A stack of three layers of electrons and holes

Fermions with the Coulomb interaction fill parallel planes, each with density 1/(πr_s²) and a neutralizing background in that plane, with no tunnelling. In Hartree units, we bound the ground-state energy per particle, ε, for d = 0.6, 1 and 2.

Layer | Height z | Charge | r_s | Flavours | Principal masses
1 | 0 | −1 | 2 | 1 | 1, 9
2 | d | 1 | 0.8 | 2 | 0.5
3 | 2d | −1 | 0.8 | 2 | 2

Bounds on ε are rounded outwards (lower ones down, upper ones up). Gaps and the trial's gain come from the printed numbers.

A layer with ν flavours has kinetic energy at least t = 1/(ν m r_s²), and its Fermi sea has the exchange energy −8/(3π√ν r_s), with m the masses' geometric mean and exchange reduced by the ellipse. From above, each layer is independently a sea, a polarized sea or a crystal (a polarized determinant of Gaussians on a triangular lattice). Let x be its share of the particles.

Layer | Share x | t | Exchange | Best state | Kinetic | Potential
1 | 4/54 | 0.083333 | −0.394 | sea | 0.0833 | −0.3945
2 | 25/54 | 1.562500 | −0.750 | sea | 1.5625 | −0.7503
3 | 25/54 | 0.390625 | −0.750 | sea | 0.3906 | −0.7503
So Σxt = 0.91040 and ε ≤ 0.187.

From below (Onsager, Lieb–Narnhofer), smear each charge of layer i, and its background, over a ball of radius Rᵢ, and let zᵢⱼ be the layers' distances. By Newton's theorem that can only lower repulsion, and leaves attraction alone if Rᵢ + Rⱼ ≤ zᵢⱼ. The smeared energy is positive, once the self-energies 3x/(5R) are added. A sheet's potential is −2πn|z|, so unsmearing the backgrounds costs xᵢ⟨|zᵢⱼ + h − h′| − zᵢⱼ⟩/r_s,j² for each ordered pair of layers, h and h′ being heights in their balls. Within a layer that's 18xR/(35r_s²). For hollow shells 3/5 and 18/35 become 1/2 and 2/3.

d = 0.6 | 1 | 2 | 3
R | 0.31 | 0.29 | 0.31
R/r_s | 0.16 | 0.36 | 0.39
self-energy | 0.14337 | 0.95785 | 0.89606
own background | 0.00295 | 0.10789 | 0.11533
Opposite charges about touch for 1–2 (0.31 + 0.29 ≤ 0.6) and 2–3 (0.29 + 0.31 ≤ 0.6). No two layers' balls overlap. So ε ≥ 0.91040 − 1.99728 − 0.22617, which certifies −1.314.

d = 1 | 1 | 2 | 3
R | 0.52 | 0.48 | 0.52
R/r_s | 0.26 | 0.60 | 0.65
self-energy | 0.08547 | 0.57870 | 0.53419
own background | 0.00495 | 0.17857 | 0.19345
Opposite charges about touch for 1–2 (0.52 + 0.48 ≤ 1) and 2–3 (0.48 + 0.52 ≤ 1). No two layers' balls overlap. So ε ≥ 0.91040 − 1.19836 − 0.37697, which certifies −0.665.

d = 2 | 1 | 2 | 3
R | 1.16 | 0.84 | 0.86
R/r_s | 0.58 | 1.1 | 1.1
self-energy | 0.03831 | 0.33069 | 0.32300
own background | 0.01105 | 0.31250 | 0.31994
Opposite charges about touch for 1–2 (1.16 + 0.84 ≤ 2). No two layers' balls overlap. So ε ≥ 0.91040 − 0.69200 − 0.64349, which certifies −0.426.

ε ≥ | d = 0.6 | d = 1 | d = 2
equal shells | −1.050 (R = 0.3) | −0.579 (R = 0.5) | −0.488 (R = 0.72)
unequal shells | −1.048 | −0.577 | −0.471
unequal balls | −1.314 | −0.665 | −0.426
best gap/0.723, the trial's gain over Σxt | 171% | 106% | 85%